Which occupied and virtual blocks of T1 and T2 matter: 12 electrons in 8 orbitals of the molecule C[Se]O with its Se–O bond stretched to 4.20 Å

The molecule CH₄OSe (SMILES C[Se]O), with its Se–O bond stretched from 1.81 to 4.20 Å. Bond lengths in Å: O–H7 0.96. We keep 12 electrons in 8 localized RHF/def2-SVP orbitals, and freeze the other 40. Filled in the mean field: 1 = σ(O–H7), 2 = sp(O), 3 = s(Se), 4 = σ(Se–O), 5 = p(O), 6 = p(Se). Empty: 7 = σ*(Se–O), 8 = σ*(O–H7).

H = Σ h_pq E_pq + ½ Σ (pq|rs)(E_pq E_rs − δ_qr E_ps), where E_pq = a_p†a_q + b_p†b_q, and a and b annihilate up and down electrons. Our bounds are for this finite model, defined by these rounded integrals, with h_pq = h_qp, (pq|rs) = (qp|rs) = (rs|pq) and all others zero. Repulsion integrals under 4 were replaced by their mean field. All energies are in millihartree.
h11 = −5450, h22 = −5575, h33 = −3251, h44 = −4208, h55 = −5219, h66 = −2747, h77 = −3735, h88 = −3939, h12 = −385, h13 = −1, h14 = −22, h18 = −919, h23 = −2, h24 = −47, h27 = 36, h28 = 15, h34 = −75, h37 = −113, h46 = −1, h47 = 1167, h78 = 10
(11|11) = 859, (11|22) = 561, (11|33) = 120, (11|44) = 440, (11|55) = 655, (11|66) = 118, (11|77) = 327, (11|88) = 708, (22|22) = 867, (22|33) = 128, (22|44) = 486, (22|55) = 727, (22|66) = 125, (22|77) = 366, (22|88) = 512, (33|33) = 511, (33|44) = 236, (33|55) = 125, (33|66) = 429, (33|77) = 315, (33|88) = 117, (44|44) = 400, (44|55) = 467, (44|66) = 218, (44|77) = 348, (44|88) = 382, (55|55) = 775, (55|66) = 122, (55|77) = 351, (55|88) = 559, (66|66) = 431, (66|77) = 284, (66|88) = 115, (77|77) = 345, (77|88) = 289, (88|88) = 661
(12|12) = 20, (14|14) = 36, (15|15) = 61, (17|17) = 22, (18|18) = 177, (24|24) = 70, (25|25) = 118, (27|27) = 47, (28|28) = 41, (34|34) = 31, (36|36) = 89, (37|37) = 56, (45|45) = 23, (46|46) = 9, (47|47) = 211, (48|48) = 15, (57|57) = 15, (58|58) = 27, (67|67) = 15, (78|78) = 10
(11|12) = 36, (11|18) = 99, (11|28) = 59, (11|34) = 8, (11|37) = 13, (11|47) = −251, (22|12) = −5, (22|18) = 164, (22|28) = −69, (22|34) = 9, (22|37) = 15, (22|47) = −284, (33|14) = 4, (33|18) = 5, (33|24) = 6, (33|27) = −7, (33|47) = 141, (44|12) = 22, (44|18) = 100, (44|24) = 6, (44|27) = −5, (44|34) = 8, (44|37) = 13, (44|47) = −130, (55|12) = 38, (55|18) = 170, (55|34) = 9, (55|37) = 15, (55|47) = −270, (66|14) = 4, (66|18) = 5, (66|24) = 6, (66|27) = −6, (66|47) = 120, (77|12) = 15, (77|18) = 72, (77|24) = 5, (77|27) = −5, (77|34) = 5, (77|37) = 8, (77|47) = −32, (88|12) = 13, (88|18) = 30, (88|28) = 47, (88|34) = 8, (88|37) = 13, (88|47) = −207
(12|18) = 29, (12|28) = 18, (12|47) = −18, (14|17) = −28, (14|24) = 29, (14|27) = −24, (14|48) = 17, (14|78) = −15, (15|25) = 50, (15|58) = 32, (17|24) = −23, (17|27) = 19, (17|48) = −14, (17|78) = 13, (18|28) = −18, (18|47) = −79, (24|27) = −57, (24|48) = 12, (24|78) = −11, (25|58) = 23, (27|48) = −10, (27|78) = 9, (34|37) = 41, (37|47) = −5, (45|57) = −18, (46|67) = 12, (48|78) = −12

We want the energy E of the lowest singlet to within 0.07, using only some blocks of the three-index conditions. A block takes each factor from one class of the mean field's orbitals: occupied (o), {1,2,3,4,5,6}; virtual (v), {7,8}. The variational 2-RDM (two-electron reduced density matrix) lower bound, or bootstrap, is a semidefinite program. Its unknowns are the one- and two-body moments (expectation values), and it minimizes ⟨H⟩ under conditions that the true state meets. The moments that it finds, the minimizer, need not be those of any state. They can be taken real, and averaged over spin rotations and the changes of orbitals' signs that leave H unchanged. We start with the sum rules ⟨N⟩ = 12, ⟨E_pq N⟩ = 12⟨E_pq⟩ and ⟨S²⟩ = 0, and with ⟨O†O⟩ ≥ 0 for every O that removes two electrons (the P condition), adds two (Q) or moves one (G). At each step we try further conditions, shortlist them, and from that list keep the cheapest that meets the target, or else the cheapest that gains at least three quarters as much as the best. A new block can be a matrix of its own, or share one with other blocks, which adds the entries between them. If it joins the last matrix that we kept, we count only the rise in cost.

For orbital 1, say, α1 = a1†a1, β1 = b1†b1, α1′ = 1 − α1, n1 = E11, m1 = 2 − n1, q1 = n1 − 1, S1 is its spin, and z1 and d1 project on zero and double occupation. A configuration lists the number of electrons in each orbital. The upper bound comes from a trial state, here the lowest singlet eigenvector, at −30348.729. Its main configurations, with their weights rounded down, are 22222200 53.8%, 22202220 40.0%, 22212210 4.4%, 02222202 0.43%, 02202222 0.33%, 12212211 0.15%. Numbers are computed in floating point unless they are called proved. Proved bounds are rounded outwards. Unproved energies and gains can be off by 1 in their last digit, as we round them so that they add up. Working uses the printed numbers, an expectation value given without working uses the unrounded moments, and a 0 may be a small number rounded.

Step 1. P, Q and G give −30350.909, which leaves a gap of 2.180. We show a few of the moments, rounded, in units of 10⁻⁴. We mostly pick ones that differ a lot from the trial state's, or that a test below depends on.
moment | meaning | trial state | minimizer
d8 | σ*(O–H7) doubly occupied | 99 | 114
m5 | holes in p(O) | 5 | 72
q4 | excess electrons in σ(Se–O) | 1402 | 1602
m1n8 | holes in σ(O–H7) times electrons in σ*(O–H7) | 364 | 414
E51² | a pair from σ(O–H7) to p(O) | 27 | 58
E41E87 | electrons from σ(O–H7) to σ(Se–O) and from σ*(Se–O) to σ*(O–H7) | 497 | 864
E81E74 | electrons from σ(O–H7) to σ*(O–H7) and from σ(Se–O) to σ*(Se–O) | 159 | 495
Against the trial state, the minimizer changes the terms of H that move no electrons by +2.37. Among the others, it saves most on moving two electrons from σ(O–H7) and σ(Se–O) to σ*(Se–O) and σ*(O–H7) (−5.63), then an electron from σ(Se–O) to σ*(Se–O) (−2.25).

To find the numbered tests, we scan thousands of simple three-index inequalities at the minimizer, and pick a few that it breaks, favouring short ones with a large estimated gain.

Erdahl's T1 condition is ⟨O†O + OO†⟩ ≥ 0 for any sum O of products of three annihilators. The three-body terms cancel.
(1) This tests the amplitude for moving a pair from σ(O–H7) to p(O) with the T1 operators u = a1b1a8, v = a2b2a8 and w = a5b5a8, writing (u,v) for ⟨u†v + vu†⟩.
(u,u) = ⟨α1β1α8 + α1′β1′α8′⟩ = ⟨½ n8 + z1 − ½ m1n8⟩ = ½(234) + 93 − ½(414) = 3
(v,v) = ⟨α2β2α8 + α2′β2′α8′⟩ = ⟨½ n8 + z2 − ½ m2n8⟩ = ½(234) + 6 − ½(47) = 99.5
(w,w) = ⟨α5β5α8 + α5′β5′α8′⟩ = ⟨½ n8 + z5 − ½ m5n8⟩ = ½(234) + 10 − ½(48) = 103
(u,v) = ⟨a2†b2†b1a1⟩ = ⟨½ E21²⟩ = ½(41) = 20.5
(u,w) = ⟨a5†b5†b1a1⟩ = ⟨½ E51²⟩ = ½(58) = 29
(v,w) = ⟨a5†b5†b2a2⟩ = ⟨½ E52²⟩ = ½(15) = 7.5
For O = 5u − v − w, (O,O) = 25(3) + 99.5 + 103 − 10(20.5) − 10(29) + 2(7.5) = −202.5, which is impossible. The trial state gives 82.

T2 is like T1, but for products of a creator followed by two annihilators.
(2) This tests the amplitude for moving two electrons from σ(O–H7) and σ*(Se–O) to σ(Se–O) and σ*(O–H7) with the T2 operators u = b8†a1a8 and v = b7†a4a8.
(u,u) = ⟨α1α8β8′ + α1′α8′β8⟩ = ⟨½ n8 − d8 + ⅔ S1·S8⟩ = ½(234) − 114 + ⅔(−2) ≈ 1.7
(v,v) = ⟨α4β7′α8 + α4′β7α8′⟩ = ⟨¼ − ¼ q4 + ¼ q7 − ¼ q4q7 + ¼ q4n8 − ¼ q7n8 + ⅓ S4·S7 + ⅓ S4·S8 + ⅓ S7·S8⟩ = 2500 − ¼(1602) + ¼(−1467) − ¼(−9405) + ¼(79) − ¼(−12) + ⅓(−341) + ⅓(−1) + ⅓(−4) ≈ 3991
(u,v) = ⟨−a4†b8†b7a1⟩ = ⟨−⅓ E41E87 − ⅙ E81E47⟩ = −⅓(864) − ⅙(−363) = −227.5
For O = 20u + v, (O,O) = 400(1.7) + 3991 + 40(−227.5) = −4429, which is impossible. The trial state gives 2336.

A condition's cost is its number of Lagrange multipliers: one for an equation or inequality, and r(r + 1)/2 for each spin block with r rows, which makes 6304 for P, Q and G. Its least eigenvalue is that of its matrix at the current minimizer, in the moments' units, with a row for each distinct product of operators. Its gain is the rise in the bound when we add it and solve again.
condition | cost | least eigenvalue | gain
T1 on ooo | 2695 | 5486 | 0.000
T1 on oov | 3093 | −13 | 0.376
T1 on ovv | 321 | −15 | 0.058
T1 on vvv | 3 | 5467 | 0.000
T2 on o†oo | 27531 | −7.1 | 0.060
T2 on o†ov | 13068 | −17 | 0.324
T2 on o†vv | 321 | 5459 | 0.000
T2 on v†oo | 3093 | 5465 | 0.000
T2 on v†ov | 1476 | −12 | 0.524
T2 on v†vv | 39 | 0.60 | 0.000
We keep T2 on v†ov, and the gap falls to 1.656.

Step 2.
moment | meaning | trial state | minimizer
m6 | holes in p(Se) | 25 | 90
q4 | excess electrons in σ(Se–O) | 1402 | 1592
m1n8 | holes in σ(O–H7) times electrons in σ*(O–H7) | 364 | 397
q4n8 | excess electrons in σ(Se–O) times electrons in σ*(O–H7) | 24 | 82
E81E74 | electrons from σ(O–H7) to σ*(O–H7) and from σ(Se–O) to σ*(Se–O) | 159 | 495

(3) This tests the amplitude for moving two electrons from σ(O–H7) and σ(Se–O) to σ*(Se–O) and σ*(O–H7) with the T2 operators u = E41a8, v = E71a1 and w = E78a8.
(u,u) = ⟨½ m1 + ½ n8 + ½ m1q4 − ½ m1n8 − ½ q4n8 − 2 S1·S4⟩ = 38
(v,v) = ⟨½ − ½ m1 − ½ q7 + z1 + ½ m1q7⟩ = 5742
(w,w) = ⟨½ + ½ q7 − ½ n8 + d8 − ½ q7n8⟩ = 4227
(u,v) = ⟨−½ E71E84 − ½ E81E74⟩ = −469
(u,w) = ⟨½ E41E87⟩ = 389
(v,w) = ⟨½ E81²⟩ = −912
For O = 14u + v − w, (O,O) = 196(38) + 5742 + 4227 + 28(−469) − 28(389) − 2(−912) = −4783, which is impossible. The trial state gives 5336.

(4) This tests the amplitude for moving a pair from σ(O–H7) to sp(O) with the T2 operators u = b2†a1a8, v = b1†a1a8 and w = b1†a2a8.
(u,u) = ⟨α1β2′α8 + α1′β2α8′⟩ = ⟨½ m1 − ¼ m1m2 − ¼ m1n8 + ¼ m2n8 + ⅓ S1·S2 + ⅓ S1·S8 + ⅓ S2·S8⟩ = ½(202) − ¼(20) − ¼(397) + ¼(46) + ⅓(−11) + ⅓(−4) + ⅓(0) = 3.25
(v,v) = ⟨α1β1′α8 + α1′β1α8′⟩ = ⟨½ m1 − z1 + ⅔ S1·S8⟩ = ½(202) − 88 + ⅔(−4) ≈ 10.3
(w,w) = ⟨β1′α2α8 + β1α2′α8′⟩ = ⟨½ m2 − ¼ m1m2 + ¼ m1n8 − ¼ m2n8 + ⅓ S1·S2 + ⅓ S1·S8 + ⅓ S2·S8⟩ = ½(40) − ¼(20) + ¼(397) − ¼(46) + ⅓(−11) + ⅓(−4) + ⅓(0) ≈ 98
(u,v) = ⟨b2†b1α1′ − b2†b1α8⟩ = ⟨½ E21m1 − ⅓ E21n8 − ⅙ E81E28⟩ = ½(48) − ⅓(104) − ⅙(−56) ≈ −1.3
(u,w) = ⟨−a2†b2†b1a1⟩ = ⟨−½ E21²⟩ = −½(40) = −20
(v,w) = ⟨−a2†a1 + a2†a1β1′ + a2†a1α8⟩ = ⟨−½ E21 + ½ E21m1 + ⅙ E21n8 − ⅙ E81E28⟩ = −½(58) + ½(48) + ⅙(104) − ⅙(−56) ≈ 21.7
For O = 7u − 3v + 2w, (O,O) = 49(3.25) + 9(10.3) + 4(98) − 42(−1.3) + 28(−20) − 12(21.7) ≈ −122, which is impossible. The trial state gives 326.

From here on we list a block on its own only if its least eigenvalue is negative, and among the six lowest for single blocks. We try only a few shared matrices: up to five that add a block to the last matrix that we kept and, from step 3, up to two that pair new blocks of the other type, T1 or T2. Where there are more to choose from, we compare their least eigenvalues, and favour low ones. We solve with 14 conditions, and list 8.
condition | cost | least eigenvalue | gain
T1 on oov | 3093 | −8.1 | 0.030
T2 on o†oo | 27531 | −2.5 | 0.009
T2 on o†ov | 13068 | −14 | 0.137
T2 on v†ov and o†oo in one matrix | 40059 | −20 | 0.591
T2 on v†ov and o†ov in one matrix | 21708 | −18 | 0.298
T2 on v†ov and o†vv in one matrix | 1617 | −16 | 0.178
T2 on v†ov and v†oo in one matrix | 7269 | −4.0 | 0.044
T2 on v†ov and v†vv in one matrix | 471 | −10 | 0.012
The last addition has cut the gain of T1 on oov from 0.376 to 0.030. We keep T2 on v†ov and o†oo in one matrix, and the gap falls to 1.065.

Step 3.
moment | meaning | trial state | minimizer
m6 | holes in p(Se) | 25 | 93
m6n8 | holes in p(Se) times electrons in σ*(O–H7) | 1 | 102
q4n8 | excess electrons in σ(Se–O) times electrons in σ*(O–H7) | 24 | 91
q7n8 | excess electrons in σ*(Se–O) times electrons in σ*(O–H7) | −25 | 28
E81E74 | electrons from σ(O–H7) to σ*(O–H7) and from σ(Se–O) to σ*(Se–O) | 159 | 290

(5) This tests the amplitude for moving an electron from σ(Se–O) to σ*(Se–O) with the T2 operators u = b4†a1a8, v = b7†a1a8 and w = b7†a2a8.
(u,u) = ⟨α1β4′α8 + α1′β4α8′⟩ = ⟨¼ m1 + ¼ n8 + ¼ m1q4 − ¼ m1n8 − ¼ q4n8 + ⅓ S1·S4 + ⅓ S1·S8 + ⅓ S4·S8⟩ = 4
(v,v) = ⟨α1β7′α8 + α1′β7α8′⟩ = ⟨¼ m1 + ¼ n8 + ¼ m1q7 − ¼ m1n8 − ¼ q7n8 + ⅓ S1·S7 + ⅓ S1·S8 + ⅓ S7·S8⟩ = 7
(w,w) = ⟨α2β7′α8 + α2′β7α8′⟩ = ⟨¼ m2 + ¼ n8 + ¼ m2q7 − ¼ m2n8 − ¼ q7n8 + ⅓ S2·S7 + ⅓ S2·S8 + ⅓ S7·S8⟩ = 43
(u,v) = ⟨b7†b4α1′ − b7†b4α8⟩ = ⟨⅓ E74m1 − ⅓ E74n8 − ⅙ E71E14 − ⅙ E84E78⟩ = −9
(u,w) = ⟨−a1†b7†b4a2⟩ = ⟨−⅓ E12E74 − ⅙ E72E14⟩ = 5
(v,w) = ⟨−a2†a1β7 + a2†a1α8⟩ = ⟨−⅓ E21 − ⅓ E21q7 + ⅙ E21n8 − ⅙ E71E27 − ⅙ E81E28⟩ = 13
For O = 3u + 3v − w, (O,O) = 9(4) + 9(7) + 43 + 18(−9) − 6(5) − 6(13) = −128, which is impossible. The trial state gives 81.

We solve with 14 conditions, and list 8.
condition | cost | least eigenvalue | gain
T1 on oov | 3093 | −0.69 | 0.009
T2 on o†ov | 13068 | −0.49 | 0.002
T2 on v†ov, o†oo and o†ov in one matrix | 59292 | −26 | 0.342
T2 on v†ov, o†oo and o†vv in one matrix | 7341 | −41 | 0.384
T2 on v†ov, o†oo and v†oo in one matrix | 25521 | −4.9 | 0.088
T2 on v†ov, o†oo and v†vv in one matrix | 2379 | −12 | 0.021
T1 on oov and ovv in one matrix | 5322 | −17 | 0.107
T1 on ooo and ovv in one matrix | 4816 | −15 | 0.042
We keep T2 on v†ov, o†oo and o†vv in one matrix, and the gap falls to 0.681.

Step 4.
moment | meaning | trial state | minimizer
m6 | holes in p(Se) | 25 | 75
q4 | excess electrons in σ(Se–O) | 1402 | 1497
E74 | an electron from σ(Se–O) to σ*(Se–O) | 314 | 315
E74m1 | an electron from σ(Se–O) to σ*(Se–O), times holes in σ(O–H7) | 5 | −41
E71E14 | electrons from σ(O–H7) to σ*(Se–O) and from σ(Se–O) to σ(O–H7) | −7 | 24
Against the trial state, the minimizer changes the terms of H that move no electrons by +1.02. Among the others, it saves most on moving an electron from σ(Se–O) to σ*(Se–O) (−2.05), then two electrons from σ(O–H7) and σ(Se–O) to σ*(Se–O) and σ*(O–H7) (−1.71).

(6) This tests the amplitude for moving an electron from σ(Se–O) to σ*(Se–O) with the T2 operators u = b1†a1a4, v = b1†a1a7 and w = b8†a1a4.
(u,u) = ⟨α1β1′α4 + α1′β1α4′⟩ = ⟨½ m1 − z1 + ⅔ S1·S4⟩ = 10
(v,v) = ⟨α1β1′α7 + α1′β1α7′⟩ = ⟨½ m1 − z1 + ⅔ S1·S7⟩ = 15
(w,w) = ⟨α1α4β8′ + α1′α4′β8⟩ = ⟨½ − ¼ m1 + ½ q4 − ¼ n8 − ¼ m1q4 + ¼ m1n8 − ¼ q4n8 + ⅓ S1·S4 + ⅓ S1·S8 + ⅓ S4·S8⟩ = 5718
(u,v) = ⟨−a7†a4α1′ + a7†a4β1′⟩ = ⟨⅙ E74m1 − ⅓ E71E14⟩ = −15
(u,w) = ⟨b8†b1α1′ − b8†b1α4⟩ = ⟨−⅓ E81 + ½ E81m1 − ⅓ E81q4 − ⅙ E41E84⟩ = −99
(v,w) = ⟨−a7†b8†b1a4⟩ = ⟨−⅙ E71E84 − ⅓ E81E74⟩ = −155
For O = 20u + 19v + w, (O,O) = 400(10) + 361(15) + 5718 + 760(−15) + 40(−99) + 38(−155) = −6117, which is impossible. The trial state gives 8623.

We solve with 12 conditions, and list 5.
condition | cost | least eigenvalue | gain
T2 on v†ov, o†oo, o†vv and o†ov in one matrix | 63180 | −44 | 0.399
T2 on v†ov, o†oo, o†vv and v†oo in one matrix | 27429 | −3.5 | 0.090
T2 on v†ov, o†oo, o†vv and v†vv in one matrix | 2583 | −22 | 0.077
T1 on oov and ovv in one matrix | 5322 | −26 | 0.029
T1 on ovv and vvv in one matrix | 372 | −0.60 | 0.000
We keep T2 on v†ov, o†oo, o†vv and o†ov in one matrix, and the gap falls to 0.282.

Step 5.
moment | meaning | trial state | minimizer
m5 | holes in p(O) | 5 | 37
m6 | holes in p(Se) | 25 | 69
q4 | excess electrons in σ(Se–O) | 1402 | 1482
E74 | an electron from σ(Se–O) to σ*(Se–O) | 314 | 313
E81E74 | electrons from σ(O–H7) to σ*(O–H7) and from σ(Se–O) to σ*(Se–O) | 159 | 233

We solve with 10 conditions, and list 4.
condition | cost | least eigenvalue | gain
T2 on v†ov, o†oo, o†vv, o†ov and v†oo in one matrix | 39957 | −11 | 0.216
T2 on v†ov, o†oo, o†vv, o†ov and v†vv in one matrix | 3879 | −1.1 | 0.093
T1 on ooo and ovv in one matrix | 4816 | 0.45 | 0.000
T1 on ooo and oov in one matrix | 11428 | 1.0 | 0.000
We keep T2 on v†ov, o†oo, o†vv, o†ov and v†oo in one matrix, and the gap falls to 0.066.

T2′ extends T2 by letting each of its two squares add its own single annihilators, on any of the same orbitals, to O.
These five additions cost 152013, and meet the target. For comparison, P, Q and G would leave 1.090 with all of T1 at a cost of 15792, or 0.028 with all of T2′ at a cost of 164856.

For the conditions that we kept, the Lagrange multipliers write H as a constant plus terms with nonnegative expectation values (a sum-of-squares certificate, too long to print). Rounding them and the trial state, checking in exact arithmetic and rounding the result outwards proves −30348.796 ≤ E ≤ −30348.729.
Evaluating the certificate in the trial state shows where the remaining gap is, rounded so as to add up: 0.011 in P, 0.027 in Q, 0.005 in G and 0.023 in T2 on v†ov, o†oo, o†vv, o†ov and v†oo in one matrix.